Lattice gas on the Cairo pentagonal lattice, with a hard core, V₂, V₃, ε_A and ε_B

The infinite Cairo pentagonal lattice has sites (0,0), (4,4) of type A and (1,−3), (−3,−1), (3,1), (−1,3) of type B, repeated with periods (8,0) and (0,8), with metric R² = x² + y². Each site has an occupation n = 0 or 1, and H = Σ V nᵢnⱼ, counting each pair once, with couplings labelled by symmetry class. No two particles may form a pair of class 1. A particle also costs ε_A on type A and ε_B on type B.

class | R² | example | pairs per site
1 | 8 | (5,−1) to (3,1), B–B | 1/3
2 | 10 | (0,0) to (3,1), A–B | 4/3
3 | 20 | (3,1) to (−1,3), B–B | 4/3

Bound the least energy per site E₀ at each density θ from 0 to close packing, for (V₂, V₃, ε_A, ε_B) = (3, −1, 0, 2), (5, 1, 3, 0), (12, 8, 7, 0) and (5, 2, 5, 0).

With spatial averages θ = ⟨n⟩ and P = ⟨nᵢnⱼ⟩, the energy per site is E = (4/3)V₂P₂ + (4/3)V₃P₃ + (1/3)ε_A θ_A + (2/3)ε_B θ_B. An inequality that holds in every state of a small cluster can be averaged over all the cluster's symmetry images. That makes it a linear constraint on these moments in any configuration, periodic or not. Below, a, b, c, … are the values on a cluster's sites, in order, and brackets give the classes of their pairs. Coexisting domains of two structures attain the chord between their points (θ, E). Kanamori's method proves a chord to be E₀ by writing E minus the chord as a sum of nonnegative terms. Overall θ = (θ_A + 2θ_B)/3.

For (3, −1, 0, 2), E = (4/3)θ_B + 4P₂ − (4/3)P₃. A search of periodic cells suggests these structures, with moments (θ_A, θ_B, P₂, P₃):
I: the empty lattice; (0, 0, 0, 0); θ = 0, E = 0
II: particles on type A and vacancies on type B; (1, 0, 0, 0); θ = 1/3, E = 0
III: particles only at (1,−3), (5,−1), (−5,1), (−1,3), (4,4), with periods (8,8), (8,−8) (12-site cell); (1/4, 1/2, 0, 1/4); θ = 5/12, E = 1/3
IV: vacancies only at (5,−1), (0,0), (−5,1), (7,3), (1,5), with periods (8,8), (8,−8) (12-site cell); (3/4, 1/2, 1/4, 1/4); θ = 7/12, E = 4/3
V: vacancies only where x ≡ 3 mod 4 (6-site cell); (1, 1/2, 1/2, 1/4); θ = 2/3, E = 7/3

On the triangle a (3,1), b (−1,3), c (1,5) [types BBB; bc excluded; ab, ac in class 3], the integer N = b+c−a has ⟨N⟩ = θ_B and ⟨N²⟩ = 3θ_B − 4P₃, so N(N−1) ≥ 0 gives L₁ = θ_B − 2P₃ ≥ 0.
Chord I–II is exact, as E = (2/3)L₁ + (2/3)θ_B + 4P₂ ≥ 0.
On the right triangle a (0,0), b (3,1), c (−1,3) [types ABB; ab, ac in 2; bc in 3], (a+b+c−1)(a+b+c−2) ≥ 0 gives L₂ = 1 − θ_A − 2θ_B + 2P₂ + P₃ ≥ 0.
Chord II–III is exact, as E − (4θ − 4/3) = (4/3)L₁ + (4/3)L₂ + (4/3)P₂ ≥ 0.
On (5,−1), (3,1) [types BB; excluded], L₃ = ⟨(1−a)(1−b)⟩ = 1 − 2θ_B ≥ 0.
Chord III–IV is exact, as E − (6θ − 13/6) = (5/3)L₁ + 2L₂ + (1/6)L₃ ≥ 0.
On (0,0), (3,1) [types AB; in class 2], L₄ = ⟨(1−a)(1−b)⟩ = 1 − θ_A − θ_B + P₂ ≥ 0.
Chord IV–V is exact, as E − (12θ − 17/3) = (2/3)L₁ + (5/3)L₃ + 4L₄ ≥ 0.
Also 2/3 − θ = (1/3)L₃ + (1/3)(1 − θ_A), so V is close-packed.

So at chemical potential μ the ground state has θ = 1/3 for 0 < μ < 4, θ = 5/12 for 4 < μ < 6 and θ = 7/12 for 6 < μ < 12. A linear program at fixed θ also bounds E₀, starting from the range that the one-site moments leave each term alone (Fréchet's inequalities). The table gives its bound at the θ of II, III, IV and V as larger clusters are admitted, and the worst gap there, relative to |E| = 7/3 of V.

θ | 1/3 | 5/12 | 7/12 | 2/3 | gap
each term alone (Fréchet) | 0 | 0 | 0 | 0 | 100%
plus L on ≤ 2 sites | 0 | 0 | 1 | 2 | 14%
plus L on ≤ 3 sites | 0 | 1/3 | 4/3 | 7/3 | 0

For (5, 1, 3, 0), E = θ_A + (20/3)P₂ + (4/3)P₃. The candidates are:
I: θ = 0, E = 0
VI: particles only where y ≡ 1 mod 6 (18-site cell); (0, 1/3, 0, 0); θ = 2/9, E = 0
III: θ = 5/12, E = 7/12
IV: θ = 7/12, E = 11/4
V: θ = 2/3, E = 14/3

Chord I–VI is exact, as E = θ_A + (20/3)P₂ + (4/3)P₃ ≥ 0.
On the sites of L₁, (a+b+c−1)(a+b+c−2) ≥ 0 gives L₅ = 1 − 3θ_B + 2P₃ ≥ 0.
Chord VI–III is exact, as E − (3θ − 2/3) = (2/3)L₅ + (20/3)P₂ ≥ 0.
Chord III–IV is exact, as E − (13θ − 29/6) = L₁ + (10/3)L₂ + (3/2)L₃ ≥ 0.
Chord IV–V is exact, as E − (23θ − 32/3) = (10/3)L₃ + (20/3)L₄ + (2/3)L₅ ≥ 0.
So θ = 2/9 for 0 < μ < 3, θ = 5/12 for 3 < μ < 13 and θ = 7/12 for 13 < μ < 23. At θ = 2/3 the linear program's bound, with Fréchet's inequalities always kept, drops from 14/3 to 13/3 without L₅. No other single L matters there.

For (12, 8, 7, 0), E = (7/3)θ_A + 16P₂ + (32/3)P₃. The candidates are:
I: θ = 0, E = 0
VI: θ = 2/9, E = 0
VII: particles only where x − y ≡ 0, 6, 10 mod 16 (12-site cell); (1/2, 1/4, 0, 0); θ = 1/3, E = 7/6
III: θ = 5/12, E = 13/4
IV: θ = 7/12, E = 101/12
V: θ = 2/3, E = 13

Chord I–VI is exact, as E = (7/3)θ_A + 16P₂ + (32/3)P₃ ≥ 0.
On a (1,−3), b (−3,−1), c (0,0), d (−5,1), e (3,1), f (−1,3), g (1,5) [types BBABBBB], add these lines, whose means follow the arrows:
  −c → −θ_A
  −(b + d + e + g) − 2f → −6θ_B
  ac + bc + ce + cf → 4P₂
  2df + ae + bf + ef + eg → 6P₃
  dg − ad → 0, in a further class 7, with R² = 52
Over 72 allowed states the least sum is −2, so L₆ = 2 − θ_A − 6θ_B + 4P₂ + 6P₃ ≥ 0.
Chord VI–VII is exact, as E − ((21/2)θ − 7/3) = (7/6)L₆ + (34/3)P₂ + (11/3)P₃ ≥ 0.
On a (5,−1), b (0,0), c (3,1), d (−1,3), e (1,5) [types BABBB], add:
  −2b → −2θ_A
  a − 3(c + d + e) → −8θ_B
  4bd + 2bc → 6P₂
  3(cd + ce) → 6P₃
  2be − 2ab → 0, in a further class 4, with R² = 26
  ae − ad → 0, in class 7
Over 18 allowed states the least sum is −3, so L₇ = 3 − 2θ_A − 8θ_B + 6P₂ + 6P₃ ≥ 0.
Chord VII–III is exact, as E − (25θ − 43/6) = (11/3)L₂ + (7/6)L₇ + (5/3)P₂ ≥ 0.
Chord III–IV is exact, as E − (31θ − 29/3) = 8L₂ + (1/3)L₃ + (4/3)L₅ ≥ 0.
Chord IV–V is exact, as E − (55θ − 71/3) = (7/3)L₃ + 16L₄ + (16/3)L₅ ≥ 0.
So θ = 2/9 for 0 < μ < 21/2, θ = 1/3 for 21/2 < μ < 25, θ = 5/12 for 25 < μ < 31 and θ = 7/12 for 31 < μ < 55. At θ = 2/3 the linear program's bound drops from 13 to 31/3 without L₅. No other single L matters there.

For (5, 2, 5, 0), E = (5/3)θ_A + (20/3)P₂ + (8/3)P₃. The candidates are:
I: θ = 0, E = 0
VI: θ = 2/9, E = 0
VIII: particles only where 4x + 3y ≡ 0, 3, 9, 17, 19, 20, 21, 23, 31, 37 mod 40 (30-site cell); (1/5, 2/5, 0, 1/10); θ = 1/3, E = 3/5
III: θ = 5/12, E = 13/12
IV: θ = 7/12, E = 43/12
V: θ = 2/3, E = 17/3

Chord I–VI is exact, as E = (5/3)θ_A + (20/3)P₂ + (8/3)P₃ ≥ 0.
Chord VI–VIII is exact, as E − ((27/5)θ − 6/5) = (14/15)L₅ + (2/15)L₆ + (92/15)P₂ ≥ 0.
Chord VIII–III is exact, as E − ((29/5)θ − 4/3) = (14/15)L₅ + (2/15)L₇ + (88/15)P₂ ≥ 0.
Chord III–IV is exact, as E − (15θ − 31/6) = (1/3)L₁ + (10/3)L₂ + (11/6)L₃ ≥ 0.
Chord IV–V is exact, as E − (25θ − 11) = 3L₃ + (20/3)L₄ + (4/3)L₅ ≥ 0.
So θ = 2/9 for 0 < μ < 27/5, θ = 1/3 for 27/5 < μ < 29/5, θ = 5/12 for 29/5 < μ < 15 and θ = 7/12 for 15 < μ < 25. At θ = 2/3 the linear program's bound drops from 17/3 to 5 without L₅. No other single L matters there.

The searches whose results were kept took 0.6 s.